Density-matrix bounds for fulminic acid (HCNO) as C–N–O bends, (8e, 6o)

The model geometry is linear, with these bond lengths in Å: C–N 1.16; N–O 1.19; C–H 1.07. From there the angle C–N–O is set to θ = 120°, 135°, 150°, 165° and 180°, the two arms turning rigidly. At each point H is the Coulomb Hamiltonian of 8 electrons in the 6 natural orbitals of a ¹A′ CASSCF/cc-pVDZ solution, with 7 inner orbitals (7 a′) kept full. This finite model is defined by its integrals in double precision, and its lower bounds say nothing about the continuum.

Orbitals at 165° (Cs labels; main atomic weights):
1 (a″): π(N–O); O 2p 51%, N 2p 43%
2 (a′): in-plane π(N–O); O 2p 51%, N 2p 40%
3 (a″): mixed π; C 2p 49%, O 2p 34%
4 (a′): mixed; C 2p 48%, O 2p 32%
5 (a′): in-plane π*(C–N, N–O); C 2p 45%, N 2p 37%
6 (a″): π*(C–N, N–O); C 2p 45%, N 2p 40%

E(θ) is H's lowest singlet eigenvalue, in millihartree (mEh) from −167.632 hartree. The correlation energy will mean its depth below the restricted Hartree–Fock solution of H that is reached from Φ, the closed-shell determinant of these orbitals with most weight in that state. How do the lower bounds hold up along this path, and do MP2 or coupled cluster fall below them?

Energy bounds are rounded outwards (lower ones down, upper ones up), and MP2, CCSD and CCSD(T) energies towards E. The bounds' gaps, and the percentages that follow, come from the printed numbers.

⟨H⟩ is linear in the one- and two-electron density matrices (the moments), so its minimum under conditions that every state obeys is a lower bound, here certified in interval arithmetic. The minimizing moments are called the optimum. With annihilators a, occupations n = a†a and their total N, ⟨B†B⟩ ≥ 0 for any linear combination B of monomials aa (D), a†a† (Q) or a†a (G). For aaa (T1) or a†aa (T2), the three-electron terms cancel in ⟨B†B + BB†⟩ ≥ 0. The moments are spin-invariant, and obey the sum rules ⟨X(N − 8)⟩ = ⟨XS_z⟩ = 0 for X = 1 or a†a.

Full CI gives the trial state Ψ (¹A′), which is numerically exact, so the gaps below are the lower bounds' own slack.
θ | natural occupations | weight of Φ | correlation energy | E ≤
120° | 1.98 1.98 1.92 1.90 0.12 0.10 | 0.90 | 101 | 1.969
135° | 1.98 1.98 1.93 1.91 0.11 0.09 | 0.90 | 108 | −53.363
150° | 1.98 1.98 1.93 1.93 0.10 0.09 | 0.91 | 105 | −86.367
165° | 1.98 1.98 1.94 1.93 0.09 0.08 | 0.92 | 101 | −103.252
180° | 1.98 1.98 1.94 1.94 0.08 0.08 | 0.92 | 99.6 | −108.267

Lower bounds, with each gap as a share of the correlation energy:
θ | DQ | DQG | DQG+T1 | DQG+T1+T2
120° | −226 (226%) | −4.39 (6.3%) | −2.77 (4.7%) | 1.325 (0.64%)
135° | −282 (212%) | −59.15 (5.4%) | −58.06 (4.3%) | −54.082 (0.67%)
150° | −308 (211%) | −91.47 (4.9%) | −90.60 (4.0%) | −87.030 (0.63%)
165° | −319 (214%) | −107.72 (4.4%) | −107.00 (3.7%) | −103.839 (0.58%)
180° | −323 (216%) | −112.42 (4.2%) | −111.76 (3.5%) | −108.820 (0.56%)
mean seconds | 0.04 | 0.09 | 0.2 | 0.8

Next is the DQG optimum, uncertified. An eigenvalue is the least value of a condition's mean square over B with coefficients of norm 1 (– if above −10⁻⁵).
θ | DQG gap | largest difference from Ψ's occupations | T1 eigenvalue | T2 eigenvalue | gap closed by T1
120° | 6.359 | 0.018 | −0.0086 | −0.014 | 25%
135° | 5.787 | 0.014 | −0.0063 | −0.0086 | 19%
150° | 5.103 | 0.011 | −0.0050 | −0.0065 | 17%
165° | 4.468 | 0.0086 | −0.0040 | −0.0049 | 16%
180° | 4.153 | 0.0077 | −0.0034 | −0.0044 | 16%

At 120°, where the DQG gap is largest in mEh, Ψ has the leading weights |222200⟩ 0.896, |222020⟩ 0.031, |221111⟩ 0.029 (digits are occupations of that point's natural orbitals, in order). The DQG optimum violates T2, for example on orbitals 3 [mixed π], 4 [mixed], 5 [in-plane π*(C–N, N–O)] and 6 [π*(C–N, N–O)]. Take B₁ = a†₆↓a₆↑a₅↑ and B₂ = a†₄↓a₆↑a₃↑ (braces are anticommutators).
rounded mean of | Ψ | DQG
{B₁†, B₁} = n₅↑n₆↑(1−n₆↓) + (1−n₅↑)(1−n₆↑)n₆↓ = n₆↓ + n₅↑n₆↑ − n₅↑n₆↓ − n₆↑n₆↓ | 0.0136 | 0.0113
{B₂†, B₂} = n₃↑(1−n₄↓)n₆↑ + (1−n₃↑)n₄↓(1−n₆↑) | 0.0023 | −0.0005
{B₁†, B₂} = [n₆↑ + (1−n₆↑)]a†₄↓a†₅↑a₆↓a₃↑ = a†₄↓a†₅↑a₆↓a₃↑ | 0.0028 | 0.0050
The last column's −0.0005 for B₂ is already impossible, and the cross term makes it worse. For B = B₁ − 2B₂, ⟨B†B + BB†⟩ = 0.0113 − 4×0.0005 − 4×0.0050 = −0.0107, against 0.0116 in Ψ. Alone, this 2×2 block gives E ≥ −4.36, closing 0.5% of the gap.

That optimum also violates T1, for example on orbitals 2 [π(N–O)], 3 [mixed π], 4 [mixed], 5 [in-plane π*(C–N, N–O)] and 6 [π*(C–N, N–O)]. Take B₁ = a₃↑a₂↓a₂↑, B₂ = a₆↑a₅↑a₄↓ and B₃ = a₆↓a₆↑a₃↑, with {B₁†, B₂} = 0.
rounded mean of | Ψ | DQG
{B₁†, B₁} = n₂↑n₂↓n₃↑ + (1−n₂↑)(1−n₂↓)(1−n₃↑) = 1 − n₂↑ − n₂↓ − n₃↑ + n₂↑n₂↓ + n₂↑n₃↑ + n₂↓n₃↑ | 0.9463 | 0.9435
{B₂†, B₂} = n₄↓n₅↑n₆↑ + (1−n₄↓)(1−n₅↑)(1−n₆↑) | 0.0126 | 0.0141
{B₃†, B₃} = n₃↑n₆↑n₆↓ + (1−n₃↑)(1−n₆↑)(1−n₆↓) | 0.0076 | 0.0074
{B₁†, B₃} = [n₃↑ + (1−n₃↑)]a†₂↑a†₂↓a₆↓a₆↑ = a†₂↑a†₂↓a₆↓a₆↑ | −0.0662 | −0.0783
{B₂†, B₃} = −[n₆↑ + (1−n₆↑)]a†₄↓a†₅↑a₆↓a₃↑ = −a†₄↓a†₅↑a₆↓a₃↑ | −0.0028 | −0.0050
For B = B₁ + 3B₂ + 10B₃, the last column gives ⟨B†B + BB†⟩ = 0.9435 + 9×0.0141 + 100×0.0074 − 20×0.0783 − 60×0.0050 = −0.0556, against 0.3277 in Ψ. Alone, this 3×3 block gains next to nothing.

At 165°, Ψ has the leading weights |222200⟩ 0.919, |221111⟩ 0.027, |222020⟩ 0.016. The DQG optimum violates T2, for example on orbitals 1 [π(N–O)], 2 [in-plane π(N–O)], 3 [mixed π], 4 [mixed], 5 [in-plane π*(C–N, N–O)] and 6 [π*(C–N, N–O)]. Take B₁ = a†₃↓a₆↑a₄↑, B₂ = a†₆↓a₆↑a₅↑ and B₃ = a†₁↓a₆↑a₂↑.
rounded mean of | Ψ | DQG
{B₁†, B₁} = (1−n₃↓)n₄↑n₆↑ + n₃↓(1−n₄↑)(1−n₆↑) = n₃↓ − n₃↓n₄↑ − n₃↓n₆↑ + n₄↑n₆↑ | 0.0329 | 0.0376
{B₂†, B₂} = n₅↑n₆↑(1−n₆↓) + (1−n₅↑)(1−n₆↑)n₆↓ | 0.0142 | 0.0119
{B₃†, B₃} = (1−n₁↓)n₂↑n₆↑ + n₁↓(1−n₂↑)(1−n₆↑) | 0.0090 | 0.0116
{B₁†, B₂} = [n₆↑ + (1−n₆↑)]a†₄↑a†₆↓a₅↑a₃↓ = a†₄↑a†₆↓a₅↑a₃↓ | −0.0180 | −0.0205
{B₁†, B₃} = [n₆↑ + (1−n₆↑)]a†₁↓a†₄↑a₃↓a₂↑ = a†₁↓a†₄↑a₃↓a₂↑ | −0.0007 | −0.0002
{B₂†, B₃} = [n₆↑ + (1−n₆↑)]a†₁↓a†₅↑a₆↓a₂↑ = a†₁↓a†₅↑a₆↓a₂↑ | −0.0054 | −0.0059
For B = B₁ + 2B₂ + B₃, the last column gives ⟨B†B + BB†⟩ = 0.0376 + 4×0.0119 + 0.0116 − 4×0.0205 − 2×0.0002 − 4×0.0059 = −0.0092, against 0.0037 in Ψ. Alone, this 3×3 block gives E ≥ −107.63, closing 2.0% of the gap.

That optimum also violates T1, for example on orbitals 2 [in-plane π(N–O)], 3 [mixed π], 4 [mixed], 5 [in-plane π*(C–N, N–O)] and 6 [π*(C–N, N–O)]. Take B₁ = a₄↑a₂↓a₂↑, B₂ = a₆↓a₆↑a₄↑, B₃ = a₆↑a₅↑a₃↓ and B₄ = a₅↓a₅↑a₄↑, with {B₁†, B₃} = 0.
rounded mean of | Ψ | DQG
{B₁†, B₁} = n₂↑n₂↓n₄↑ + (1−n₂↑)(1−n₂↓)(1−n₄↑) = 1 − n₂↑ − n₂↓ − n₄↑ + n₂↑n₂↓ + n₂↑n₄↑ + n₂↓n₄↑ | 0.95233 | 0.95036
{B₂†, B₂} = n₄↑n₆↑n₆↓ + (1−n₄↑)(1−n₆↑)(1−n₆↓) | 0.03704 | 0.04254
{B₃†, B₃} = n₃↓n₅↑n₆↑ + (1−n₃↓)(1−n₅↑)(1−n₆↑) | 0.01326 | 0.01342
{B₄†, B₄} = n₄↑n₅↑n₅↓ + (1−n₄↑)(1−n₅↑)(1−n₅↓) | 0.00581 | 0.00619
{B₁†, B₂} = [n₄↑ + (1−n₄↑)]a†₂↑a†₂↓a₆↓a₆↑ = a†₂↑a†₂↓a₆↓a₆↑ | −0.00772 | −0.01925
{B₁†, B₄} = [n₄↑ + (1−n₄↑)]a†₂↑a†₂↓a₅↓a₅↑ = a†₂↑a†₂↓a₅↓a₅↑ | −0.06172 | −0.07214
{B₂†, B₃} = −[n₆↑ + (1−n₆↑)]a†₄↑a†₆↓a₅↑a₃↓ = −a†₄↑a†₆↓a₅↑a₃↓ | 0.01799 | 0.02051
{B₂†, B₄} = [n₄↑ + (1−n₄↑)]a†₆↑a†₆↓a₅↓a₅↑ = a†₆↑a†₆↓a₅↓a₅↑ | 0.00446 | 0.00249
{B₃†, B₄} = [n₅↑ + (1−n₅↑)]a†₃↓a†₆↑a₅↓a₄↑ = a†₃↓a†₆↑a₅↓a₄↑ | 0.00191 | 0.00241
For B = B₁ + 3B₂ − 6B₃ + 12B₄, the last column gives ⟨B†B + BB†⟩ = 0.95036 + 9×0.04254 + 36×0.01342 + 144×0.00619 − 6×0.01925 − 24×0.07214 − 36×0.02051 + 72×0.00249 − 144×0.00241 = −0.04528, against 0.47053 in Ψ. Alone, this 4×4 block gains next to nothing.

At 180°, Ψ has the leading weights |222200⟩ 0.921, |221111⟩ 0.027, |220220⟩ 0.015. The DQG optimum violates T2, for example on orbitals 1, 2 [π(N–O)], 3, 4 [mixed π] and 5, 6 [π*(C–N, N–O)]. Take B₁ = a†₄↓a₆↑a₃↑, B₂ = a†₆↓a₆↑a₅↑ and B₃ = a†₂↓a₆↑a₁↑.
rounded mean of | Ψ | DQG
{B₁†, B₁} = n₃↑(1−n₄↓)n₆↑ + (1−n₃↑)n₄↓(1−n₆↑) = n₄↓ − n₃↑n₄↓ + n₃↑n₆↑ − n₄↓n₆↑ | 0.0320 | 0.0363
{B₂†, B₂} = n₅↑n₆↑(1−n₆↓) + (1−n₅↑)(1−n₆↑)n₆↓ | 0.0141 | 0.0124
{B₃†, B₃} = n₁↑(1−n₂↓)n₆↑ + (1−n₁↑)n₂↓(1−n₆↑) | 0.0084 | 0.0109
{B₁†, B₂} = [n₆↑ + (1−n₆↑)]a†₃↑a†₆↓a₅↑a₄↓ = a†₃↑a†₆↓a₅↑a₄↓ | −0.0177 | −0.0201
{B₁†, B₃} = [n₆↑ + (1−n₆↑)]a†₂↓a†₃↑a₄↓a₁↑ = a†₂↓a†₃↑a₄↓a₁↑ | 0.0007 | 0.0002
{B₂†, B₃} = [n₆↑ + (1−n₆↑)]a†₂↓a†₅↑a₆↓a₁↑ = a†₂↓a†₅↑a₆↓a₁↑ | 0.0052 | 0.0057
For B = B₁ + 2B₂ − B₃, the last column gives ⟨B†B + BB†⟩ = 0.0363 + 4×0.0124 + 0.0109 − 4×0.0201 − 2×0.0002 − 4×0.0057 = −0.0068, against 0.0038 in Ψ. Alone, this 3×3 block gives E ≥ −112.34, closing 1.9% of the gap.

MP2, CCSD (iterated from the CISD amplitudes) and CCSD(T) are floating-point values for the same H, on the restricted Hartree–Fock solution that Φ relaxes to.
θ | HOMO–LUMO gap (hartree) | MP2 | CCSD | CCSD(T)
120° | 0.50 | 29.6 | 9.9 | 4.1
135° | 0.54 | −34.6 | −44.6 | −51.53
150° | 0.59 | −71.5 | −78.2 | −84.87
165° | 0.64 | −90.1 | −95.6 | −101.97
180° | 0.66 | −95.7 | −100.8 | −107.07
All the values shown lie above the upper bounds, and so above E.

One point's lower bound and another's upper bound enclose E(120°) − E(180°), which the trial energies put at 110.236.
conditions | at least | at most | width over that
DQG | −4.39 − (−108.267) = 103.877 | 1.969 − (−112.42) = 114.389 | 9.5%
DQG+T1 | −2.77 − (−108.267) = 105.497 | 1.969 − (−111.76) = 113.729 | 7.5%
DQG+T1+T2 | 1.325 − (−108.267) = 109.592 | 1.969 − (−108.820) = 110.789 | 1.1%
DQG proves that 180° is the lowest of these points in this orbital space, whereas DQ cannot rule out 120°, 135°, 150° or 165°.